TE gap above band 6 of a hexagonal photonic crystal of round holes, with plane group p3m1

Light in the plane of an infinite crystal obeys −∇·(∇H/ε) = (2πν)² H, for the field perpendicular to the plane, where ν is 1 over the vacuum wavelength. The cell is spanned by two unit vectors 120° apart. With centres in fractional coordinates, ε = 1 in discs of radius 0.2 centred at (0.15, 0.3), (0.15, 0.85) and (0.7, 0.85); and ε = 12 elsewhere. Bound max ν₆(k) and min ν₇(k) over the Brillouin zone.

Bounds, including that on |k|, are rounded outwards (lower ones down, upper ones up). So are the percentages that bound gap/midgap, which come from the printed bounds on ν.

Wave vectors are listed in the reciprocal basis, so exp(2πi G·r) is periodic for integers G = (h, j), and |G|² = (4/3)[h² + hj + j²]. The discs fill f = 3×π×0.2²/(√3/2) ≈ 0.4353 of the cell. So 1/ε has mean 0.4824 and Fourier coefficients (11/12) × f F S, where F = 2J₁(x)/x at x = 2π|G| × radius, and S is the mean of exp(−2πi G·r) over the centres. These are the first few, with each entry calculated from unrounded values:

G | G² | x | F | S | coefficient
(1, 0) | 4/3 | 1.45 | 0.759 | 0.289 − 0.222i | 0.0875 − 0.0673i
(1, 1) | 4 | 2.51 | 0.393 | −0.301 | −0.0471
(2, 0) | 16/3 | 2.90 | 0.258 | −0.476 − 0.830i | −0.0490 − 0.0855i
(2, 1) | 28/3 | 3.84 | −0.002 | −0.074 − 0.407i | 0.00005 + 0.0003i
(3, 0) | 12 | 4.35 | −0.087 | −0.364 − 0.402i | 0.0126 + 0.0139i
(2, 2) | 16 | 5.03 | −0.131 | 0.873 | −0.0458
(3, 1) | 52/3 | 5.23 | −0.132 | 0.214 + 0.119i | −0.0112 − 0.0063i

Write [g] for a function's matrix in the kept plane waves. Ritz's method, with [1/ε], gives upper bounds. By Cauchy–Schwarz, multiplication by a positive g is at least the operator that is [1/g]⁻¹ on those waves and 0 on the rest. Apply that to g = 1/ε − 1/c, with a constant c > 12. The omitted waves then decouple and see ε = c. So replacing [1/ε] by 1/c + [1/g]⁻¹ gives lower bounds, so long as each omitted wave has |k + G|² ≥ cν².

Symmetry and time reversal leave 1/12 of the zone, a triangle with corners Γ = (0, 0), M = (1/2, 0) and K = (1/3, 1/3). There |k| ≤ 0.667, so c = (least omitted |G| − 0.667)²/0.75², rounded down, serves up to ν = 0.75. The usual inverse rule, [ε]⁻¹, is the limit c → ∞, which has no such guarantee. Where a coarse search puts the edges:

waves | next G² | c | ν₆ at M | ν₇ at M | ν₇ by the inverse rule | time
19 | 28/3 | 10.1 | ≤ 0.847, no lower bound | ≤ 0.992, no lower bound | 0.671 | 4 ms
61 | 76/3 | 33.8 | [0.559, 0.671] | [0.655, 0.753] | 0.668 | 13 ms
199 | 76 | 115 | [0.568, 0.615] | [0.669, 0.710] | 0.671 | 0.1 s
595 | 676/3 | 365 | [0.569, 0.588] | [0.672, 0.694] | 0.672 | 2.2 s

With 595 waves, the symmetry points and corners have:

k | vacuum ν² | ν₆ | ν₇
Γ | 0, 4/3 (×6) | [0.506, 0.522] | [0.700, 0.745]
M | 1/3 (×2), 1 (×2), 7/3 (×4) | [0.569, 0.588] | [0.672, 0.694]
K | 4/9 (×3), 16/9 (×3), 28/9 (×6) | [0.560, 0.579] | [0.681, 0.703]

The quadratic form is convex in k. So on a triangle, the top Ritz value in the centre's six lowest states is greatest at a corner, and bounds ν₆ from above. Five triangles give ν₆ ≤ 0.603:

corners | its ν there
Γ, (1/4, 0), (1/6, 1/6) | 0.527, 0.562, 0.580
(1/6, 1/6), (1/3, 1/12), K | 0.590, 0.589, 0.601
(1/4, 0), (1/3, 1/12), (1/6, 1/6) | 0.561, 0.588, 0.575
(1/4, 0), M, (1/3, 1/12) | 0.569, 0.603, 0.584
(1/3, 1/12), M, K | 0.595, 0.603, 0.591

For ν₇, take the lower-bound form, replace it by its tangent in k at the centre, and add a large penalty, of rank six, on its own six lowest states there. The least eigenvalue is then at most ν₇², and concave in k, so it's least at a corner. Five triangles give ν₇ ≥ 0.661:

corners | its ν there
Γ, (1/4, 0), (1/6, 1/6) | 0.685, 0.703, 0.685
(1/6, 1/6), (1/3, 1/12), K | 0.679, 0.676, 0.663
(1/4, 0), (1/3, 1/12), (1/6, 1/6) | 0.703, 0.675, 0.690
(1/4, 0), M, (1/3, 1/12) | 0.698, 0.661, 0.678
(1/3, 1/12), M, K | 0.670, 0.665, 0.671

Now bisect the worst cell repeatedly, each half keeping its parent's bound if that is better.

triangles | max ν₆ ≤ | min ν₇ ≥ | gap/midgap ≥ | time
1 + 1 | 0.634 | 0.635 | 0.1% | 1.2 s
5 + 5 | 0.603 | 0.661 | 9.1% | 8.0 s
20 + 20 | 0.590 | 0.671 | 12.8% | 39 s
80 + 20 | 0.588 | 0.671 | 13.1% | 56 s

So 0.588 < ν < 0.671 has no TE mode. Conversely ν₆ ≥ 0.569 at M and ν₇ ≤ 0.694 there too, which encloses both edges and limits the ratio to 19.8%. Before rounding, the cutoff's uncertainty in those two levels makes up nearly all of the enclosures' combined width. Those two Ritz states hold 88% and 85% of their electric energy where ε = 12.

With 301 waves and other sizes:

radius | max ν₆ | min ν₇
0.17 | [0.525, 0.543] | [0.577, 0.624]
0.19 | [0.552, 0.574] | [0.646, 0.712]
0.21 | [0.587, 0.642] | [0.694, 0.730]

Raising ε anywhere lowers every frequency, so 0.642 < ν < 0.646 stays free of TE modes even if each radius errs independently by up to 0.01.